The best order of 9 unequal screened charges in a linear harmonic trap

9 classical particles move on the x axis: 4 of kind A (charge q = 1, trap energy 0.5x²), 3 of kind B (charge q = 2, trap energy x²), 1 of kind C (charge q = 3, trap energy 1.5x²) and 1 of kind D (charge q = 6, trap energy 3x²). A pair at distance r adds qq′ exp(−r)/r. Find the order in the ground state, and enclose its energy E₀.

Bounds, including the cost of other orders, are rounded outwards (lower ones down, upper ones up), and the closest rival's energy down and its slack up. Percentages come from the printed bounds.

Clusters first. Write each trap energy as kx²/2. The k total 19, so Lagrange's identity bounds the trap energy below by Σ_pairs kk′r²/38, and each pair can be minimized alone.
pair | number | energy | best r | minimum
AA | 6 | (1/38)r² + exp(−r)/r | 1.983 | 0.1729
AB | 12 | (1/19)r² + 2 exp(−r)/r | 1.983 | 0.3458
AC | 4 | (3/38)r² + 3 exp(−r)/r | 1.983 | 0.5187
AD | 4 | (3/19)r² + 6 exp(−r)/r | 1.983 | 1.0374
BB | 3 | (2/19)r² + 4 exp(−r)/r | 1.983 | 0.6916
BC | 3 | (3/19)r² + 6 exp(−r)/r | 1.983 | 1.0374
BD | 3 | (6/19)r² + 12 exp(−r)/r | 1.983 | 2.0748
CD | 1 | (9/19)r² + 18 exp(−r)/r | 1.983 | 3.1122
So E₀ ≥ 25.93. The sum of a triple's three such pair energies has the minimum (certified as below) AAA 0.668 (×4), ABA 1.048 (×18), ACA 1.410 (×6), ADA 2.468 (×6), ABB 1.714 (×12), ACB 2.270 (×12), ADB 3.877 (×12), ADC 5.270 (×4), BBB 2.671 (×1), BCB 3.447 (×3), BDB 5.640 (×3), BDC 7.373 (×3). Each pair lies in 7 triples, and dividing the total by 7 gives E₀ ≥ 30.32. The 126 clusters of 4, divided by 21, give 35.05. The 126 clusters of 5, divided by 35, give 38.86.

In a fixed order each pair energy is convex in x′ − x, so it lies above its tangent at trial positions, a constant force qq′ e⁻ʳ(1 + r)/r². The particles then decouple. With G the net force on one from the others, minimizing kx²/2 − Gx gives E ≥ E_trial − Σ (kx − G)²/(2k) for that whole order. Take AABBDCBAA at −3.18, −2.54, −1.87, −1.13, −0.12, 1, 1.85, 2.53, 3.17. For each later particle, a row gives the distance, the pair energy and the force on that particle.
A₁ | 0.64, 0.8239, 2.111 | 1.31, 0.4119, 0.726 | 2.05, 0.1256, 0.187 | 3.06, 0.0919, 0.122 | 4.18, 0.011, 0.014 | 5.03, 0.0026, 0.003 | 5.71, 0.0006, 0.001 | 6.35, 0.0003, 0.0003
A₂ | 0.67, 1.5275, 3.807 | 1.41, 0.3463, 0.592 | 2.42, 0.2205, 0.312 | 3.54, 0.0246, 0.032 | 4.39, 0.0056, 0.007 | 5.07, 0.0012, 0.001 | 5.71, 0.0006, 0.001
B₃ | 0.74, 2.579, 6.064 | 1.75, 1.1916, 1.873 | 2.87, 0.1185, 0.16 | 3.72, 0.0261, 0.033 | 4.4, 0.0056, 0.007 | 5.04, 0.0026, 0.003
B₄ | 1.01, 4.3274, 8.612 | 2.13, 0.3348, 0.492 | 2.98, 0.0682, 0.091 | 3.66, 0.0141, 0.018 | 4.3, 0.0063, 0.008
D₅ | 1.12, 5.2438, 9.926 | 1.97, 0.8495, 1.281 | 2.65, 0.16, 0.22 | 3.29, 0.0679, 0.089
C₆ | 0.85, 3.017, 6.567 | 1.53, 0.4246, 0.702 | 2.17, 0.1578, 0.231
B₇ | 0.68, 1.49, 3.681 | 1.32, 0.4048, 0.711
A₈ | 0.64, 0.8239, 2.111
particle | G | kx | slack
A₁ | −3.1643 | −3.18 | 0.00012
A₂ | −2.641 | −2.54 | 0.0051
B₃ | −3.607 | −3.74 | 0.0044
B₄ | −2.378 | −2.26 | 0.0035
D₅ | −0.597 | −0.72 | 0.0013
C₆ | 3.124 | 3 | 0.0026
B₇ | 3.59 | 3.7 | 0.0030
A₈ | 2.519 | 2.53 | 6.1×10⁻⁵
A₉ | 3.1543 | 3.17 | 0.00012
The rows' pair energies sum to 1.4678 + 2.1263 + 3.9234 + 4.7508 + 6.3212 + 3.5994 + 1.8948 + 0.8239, and the trap adds 26.2464. The minimum for AABBDCBAA is therefore in [51.133, 51.154].

trial for AABBDCBAA | lower | upper | gap/E₀
equal spacing 0.8 from −3.2, matched to the equilibrium | −11 | 55 | 129%
equilibrium rounded to 0.1 | 47.0 | 51.4 | 8.6%
equilibrium rounded to 0.01 | 51.133 | 51.154 | 0.041%
equilibrium rounded to 0.001 | 51.15270 | 51.15293 | 0.00045%
Measured from the final upper bound, the cluster bounds leave 49%, 41%, 31% and 24%.

The closest rival, AABBDBCAA, taken at −3.18, −2.55, −1.87, −1.13, −0.12, 0.88, 1.7, 2.49, 3.14, has the unbalanced forces −0.06, 0.13, 0.013, −0.116, −0.005, −0.058, 0.042, 0.041, −0.027, so it can't go below its energy less its slack, 51.331 − 0.016 = 51.315. Certifying all 1260 orders (up to reflection) at their equilibria, in interval arithmetic, took 2.6 s. The table has the lowest 14 and the highest two.
rank | order | spacings | E, at least
1 | AABBDCBAA | 0.64, 0.68, 0.74, 1.01, 1.12, 0.84, 0.68, 0.64 | 51.15291
2 | AABBDBCAA | 0.64, 0.68, 0.74, 1.01, 1.00, 0.82, 0.79, 0.65 | 51.330
3 | AABBDCABA | 0.64, 0.68, 0.74, 1.01, 1.12, 0.69, 0.63, 0.81 | 51.373
4 | AAABDCBBA | 0.63, 0.53, 0.62, 1.04, 1.11, 0.81, 0.78, 0.81 | 51.379
5 | AABCDBABA | 0.64, 0.68, 0.84, 1.12, 1.01, 0.59, 0.63, 0.80 | 51.400
6 | AAABCDBBA | 0.62, 0.52, 0.61, 0.80, 1.10, 1.05, 0.79, 0.82 | 51.411
7 | AAACDBBBA | 0.63, 0.53, 0.72, 1.14, 0.99, 0.71, 0.77, 0.81 | 51.419
8 | AABCDABBA | 0.64, 0.68, 0.84, 1.12, 0.85, 0.58, 0.77, 0.81 | 51.444
9 | AABADCBBA | 0.64, 0.67, 0.61, 0.87, 1.10, 0.81, 0.78, 0.81 | 51.445
10 | AABBCDBAA | 0.63, 0.67, 0.72, 0.78, 1.10, 1.08, 0.69, 0.65 | 51.463
11 | AAACBDBBA | 0.63, 0.53, 0.71, 0.79, 0.99, 1.04, 0.79, 0.81 | 51.489
12 | AAABBDCBA | 0.62, 0.52, 0.60, 0.70, 0.99, 1.15, 0.91, 0.82 | 51.495
13 | AAABDBCBA | 0.63, 0.53, 0.62, 1.03, 0.99, 0.80, 0.89, 0.81 | 51.501
14 | AABBDACBA | 0.64, 0.67, 0.74, 1.01, 0.85, 0.67, 0.89, 0.81 | 51.506
1259 | CBAAAABBD | 0.87, 0.53, 0.39, 0.38, 0.38, 0.49, 0.64, 1.01 | 58.68
1260 | CBBAAAABD | 0.88, 0.67, 0.50, 0.38, 0.37, 0.38, 0.50, 1.00 | 58.81
The first equilibrium's energy is at most 51.15292. So 51.15291 ≤ E₀ ≤ 51.15292, and the ground state is AABBDCBAA. Any inequivalent order costs at least 0.17 more, about 0.33% of E₀.